Casimir bounds for V₁₂ as a 12-site fragment of the face-centred cubic lattice

All 12 sites are V⁴⁺ (s = 1/2). H = Σ J Sᵢ·Sⱼ over 30 bonds (model values, cm⁻¹):
J = 40 on 1–2, 1–3, 1–4, 1–6, 2–3, 2–5, 2–6, 3–5, 3–6, 3–7, 3–8, 3–9, 4–6, 4–8, 4–10, 5–7, 5–9, 6–8, 6–9, 6–10, 7–9, 7–11, 8–9, 8–10, 8–11, 8–12, 9–11, 9–12, 10–12, 11–12
Bound E₀, the lowest of its 4096 energies, by splitting H into solvable pieces.

Bounds are rounded outwards (lower ones down, upper ones up). Gaps, the slack and its shares come from the printed numbers.

If H is a sum of pieces, E₀ is at least the sum of their lowest eigenvalues. S(A) sums the spins on the sites A, so S(A)² = Σ s(s+1) + 2Σ Sᵢ·Sⱼ. Two such spins of sizes a and b, coupled to c (written a ⊗ b → c), have S(A)·S(B) = [c(c+1) − a(a+1) − b(b+1)]/2. Images are under the 8 symmetries generated by (1 2)(3 6)(4 5)(7 10)(8 9)(11 12) and (1 7)(2 5)(4 11)(6 9)(10 12).

Minimizing each bond, E₀ ≥ −30×40×(1/2)×(1/2 + 1) = −900. That would need S₃·S(1,2,5…9) = −7×0.75 = −5.25, below its minimum −2.25.

A star is a site with some of its neighbours. A linear program shares the couplings among stars:
  20 S₃·S(1,2,5…9) ≥ −20×(1/2)×(7/2 + 1) = −45 [4 images]
  20 S₁·S(2,3,4,6) ≥ −20×(1/2)×(2 + 1) = −30 [8 images]
Pairs in several pieces get their full J: 2×20 = 40 on 1–2, 1–3, 1–4, 1–6, 3–6, 3–8 (and pairs equivalent by symmetry). So E₀ ≥ −4×45 − 8×30 = −420. No weights do better: ⟨Sᵢ·Sⱼ⟩ = −0.5 on 1–2, 1–6; −0.25 on 1–3, 1–4, 3–6, 3–8 (and images) obeys all such inequalities at this energy. But it makes S(1,2,3,6)² = 3 + 2×(−3×0.5 − 3×0.25) = −1.5, below its minimum 0.

Adding triangles and tetrahedra:
  4 S(1,2,3,6)² ≥ 0; likewise S(3,5,7,9)², S(4,6,8,10)² and S(8,9,11,12)²
  4 S₃·S(1,7,8) ≥ −4×(1/2)×(3/2 + 1) = −5; likewise S₆·S(2,9,10), S₈·S(3,4,11) and S₉·S(5,6,12)
  16 S(3,6,8,9)² ≥ 0
  12 S₁·S(3,4) ≥ −12×(1/2)×(1 + 1) = −12 [8 images]
  8 S(1,2,3)² ≥ 8×(1/2)×(3/2) = 6 [8 images]
  8 S(1,4,6)² ≥ 8×(1/2)×(3/2) = 6; likewise S(2,3,5)², S(7,9,11)² and S(8,10,12)²
Pairs in several pieces get their full J: 2×16 + 8 = 40 on 1–2, 1–6; 16 + 12 + 8 + 4 = 40 on 1–3; 16 + 2×12 = 40 on 1–4; 32 + 8 = 40 on 3–6; 32 + 2×4 = 40 on 3–8 (and pairs equivalent by symmetry). Subtract the squares' s(s+1) terms, 416×0.75 = 312. So E₀ ≥ −4×5 − 8×12 + 8×6 + 4×6 − 312 = −356. Bicliques such as S(3,6)·S(1,2,8,9) gain nothing.

S(A)², S(B)² and S(A)·S(B) commute, so mixed pieces are solvable too, bonded or not:
  13.4 S₃·S(1,2,5…9) + 1.4 S(1,2,5…9)² is least at 1/2 ⊗ 3/2 → 1: 13.4×(−1.25) + 1.4×3.75 = −11.5 [4 images]
  −3.8 S₁·S(5,6,8,9,10) + 0.6 S(5,6,8,9,10)² is least at 1/2 ⊗ 3/2 → 2: −3.8×0.75 + 0.6×3.75 = −0.6 [8 images]
  −1.4 S₃·S(4,6,9,10,12) + 0.3 S(4,6,9,10,12)² is least at 1/2 ⊗ 1/2 → 1: −1.4×0.25 + 0.3×0.75 = −0.125 [8 images]
  16.6 S₁·S(2,3,4,6) + 2.1 S(2,3,4,6)² is least at 1/2 ⊗ 1 → 1/2: 16.6×(−1) + 2.1×2 = −12.4 [8 images]
  −0.6 S(1,4)·S(3,7,11) + 0.5 S(1,4)² is least at 0 ⊗ 3/2 → 3/2: −0.6×0 + 0.5×0 = 0 [8 images]
  0.4 S(1,4,6)² ≥ 0.4×(1/2)×(3/2) = 0.3; likewise S(2,3,5)², S(7,9,11)² and S(8,10,12)²
  −0.4 S₁·S₇ ≥ −0.4×(1/2)×(1/2) = −0.1; likewise S₂·S₁₀, S₄·S₁₁ and S₅·S₁₂
  −7.6 S₁·S₈ ≥ −7.6×(1/2)×(1/2) = −1.9; likewise S₂·S₉, S₃·S₄, S₃·S₁₁, S₅·S₆, S₆·S₁₂, S₇·S₈ and S₉·S₁₀
  −0.8 S₁·S₉ ≥ −0.8×(1/2)×(1/2) = −0.2; likewise S₂·S₈, S₃·S₁₀, S₃·S₁₂, S₄·S₉, S₅·S₈, S₆·S₇ and S₆·S₁₁
  0.4 S₃·S₈ ≥ −0.4×(1/2)×(1/2 + 1) = −0.3; likewise S₆·S₉
Pairs in several pieces get their full J: 2×16.6 + 2×2.8 + 2×0.6 = 40 on 1–2; 16.6 + 13.4 + 4.2 + 2.8 + 2×1.2 + 2×0.6 − 0.6 = 40 on 1–3; 2×16.6 + 2.8 + 2×1 + 0.8 + 2×0.6 = 40 on 1–4; 4.2 + 2.8 + 0.6 − 2×3.8 = 0 on 1–5; 16.6 + 13.4 + 2×4.2 + 2.8 + 1.2 + 0.8 + 0.6 − 3.8 = 40 on 1–6; 2.8 − 0.4 − 4×0.6 = 0 on 1–7; 4.2 + 2×2.8 + 2×1.2 + 2×0.6 − 0.6 − 1.4 − 3.8 − 7.6 = 0 on 1–8; 2×2.8 + 1.2 + 0.6 − 0.8 − 2×1.4 − 3.8 = 0 on 1–9; 2×1.2 − 4×0.6 = 0 on 1–11; 2×13.4 + 2×4.2 + 2×2.8 + 4×1.2 − 4×1.4 = 40 on 3–6; 2×13.4 + 2×2.8 + 4×1.2 + 4×0.6 + 0.4 = 40 on 3–8 (and pairs equivalent by symmetry). Subtract the squares' s(s+1) terms, 155.2×0.75 = 116.4. So E₀ ≥ −4×11.5 − 8×0.6 − 8×0.125 − 8×12.4 + 4×0.3 − 4×0.1 − 8×1.9 − 8×0.2 − 2×0.3 − 116.4 = −284.

Any state's mean energy bounds E₀ from above. A collinear state with 2, 3, 4, 9, 10, 11 down frustrates 1–6, 2–3, 3–9, 4–10, 5–7, 6–8, 8–12, 9–11 and gives −22×10 + 8×10 = −140. In a coupled state Sᵢ acts as gᵢS(A) (projection theorem), with g = 1 at first. Joining A to B adds the energy K times the product S(A)·S(B), where K = Σ J gᵢgⱼ over the bonds between them:
  Align S(3,4) to 1: g = 1/2.
  Align S(5,6) to 1: g = 1/2.
  Align S(7,8) to 1: g = 1/2.
  Align S(9,10) to 1: g = 1/2.
  S₂ with S(5,6), 1/2 ⊗ 1 → 1/2: product (0.75 − 0.75 − 2)/2 = −1, K = 2×40×(1/2) = 40, energy −40; g scales by (0.75 − 1)/0.75 = −1/3 and 4/3.
  S(9,10) with S₁₂, 1 ⊗ 1/2 → 1/2: product (0.75 − 2 − 0.75)/2 = −1, K = 2×40×(1/2) = 40, energy −40; g scales by (2 − 1)/0.75 = 4/3 and −1/3.
  S(7,8) with S₁₁, 1 ⊗ 1/2 → 1/2: product (0.75 − 2 − 0.75)/2 = −1, K = 2×40×(1/2) = 40, energy −40; g scales by (2 − 1)/0.75 = 4/3 and −1/3.
  S₁ with S(7,8,11), 1/2 ⊗ 1/2 → 1: product (2 − 0.75 − 0.75)/2 = 0.25, K = 0, energy 0; g scales by 1/2 and 1/2.
  S(1,7,8,11) with S(3,4), 1 ⊗ 1 → 0: product (0 − 2 − 2)/2 = −2, K = 2×40×(1/2)×(1/2) + 3×40×(1/3)×(1/2) = 40, energy −80.
  S(2,5,6) with S(9,10,12), 1/2 ⊗ 1/2 → 0: product (0 − 0.75 − 0.75)/2 = −0.75, K = 3×40×(2/3)×(2/3) = 160/3, energy −40.
So E₀ ≤ −4×40 − 80 = −240, with S = 0.

method | certified E₀ | relative gap to −259.67
30 bonds | ≥ −900.00 | 247%
+ 568 stars | ≥ −420.00 | 62%
+ 29 triangles and tetrahedra | ≥ −356.00 | 37%
+ 87 bicliques | ≥ −356.00 | 37%
62 pieces as above | ≥ −284.00 | 9.4%
best mixed pieces found on pairs, ≤ 6 connected sites, stars or bicliques (0.2 s) | ≥ −281.38 | 8.4%
SDP, ⟨O†O⟩ ≥ 0 for O linear in the spins (12 moments, <0.1 s) | ≥ −420.01 | 62%
SDP, O quadratic (224 moments, 0.3 s) | ≥ −264.54 | 1.9%
collinear | ≤ −140.00 | 46%
coupled | ≤ −240.00 | 7.6%
diagonalization (blocks ≤ 297, 0.1 s) | −259.68 to −259.67 | 0

Uncertified ⟨Sᵢ·Sⱼ⟩, averaged over images, in the ground state (coupled state in brackets): −0.100 (0.000) on 1–2, −0.353 (−0.417) on 1–3, −0.541 (−0.500) on 1–4, −0.028 (0.000) on 1–6, −0.008 (0.000) on 3–6, −0.427 (−0.333) on 3–8. The last split's slack, −259.67 + 284 = 24.33, divides among its pieces by how far their means in that state (from unrounded correlations) exceed their minima:
piece | mean | minimum | share with images
16.6 S₁·S(2,3,4,6) + 2.1 S(2,3,4,6)² | −11.24 | −12.4 | 38%
−3.8 S₁·S(5,6,8,9,10) + 0.6 S(5,6,8,9,10)² | −0.06 | −0.6 | 18%
−7.6 S₁·S₈ | −1.57 | −1.9 | 11%
−0.6 S(1,4)·S(3,7,11) + 0.5 S(1,4)² | 0.31 | 0 | 10%
13.4 S₃·S(1,2,5…9) + 1.4 S(1,2,5…9)² | −10.99 | −11.5 | 8%
−0.8 S₁·S₉ | −0.02 | −0.2 | 6%
−1.4 S₃·S(4,6,9,10,12) + 0.3 S(4,6,9,10,12)² | 0.02 | −0.125 | 5%
0.4 S(1,4,6)² | 0.42 | 0.3 | 2%
0.4 S₃·S₈ | −0.17 | −0.3 | 1%
−0.4 S₁·S₇ | −0.05 | −0.1 | 1%

Diagonalization finds S = 0 for the ground state. It puts other total spins, led by 1, above −228.34, so at least 31.33 cm⁻¹ higher.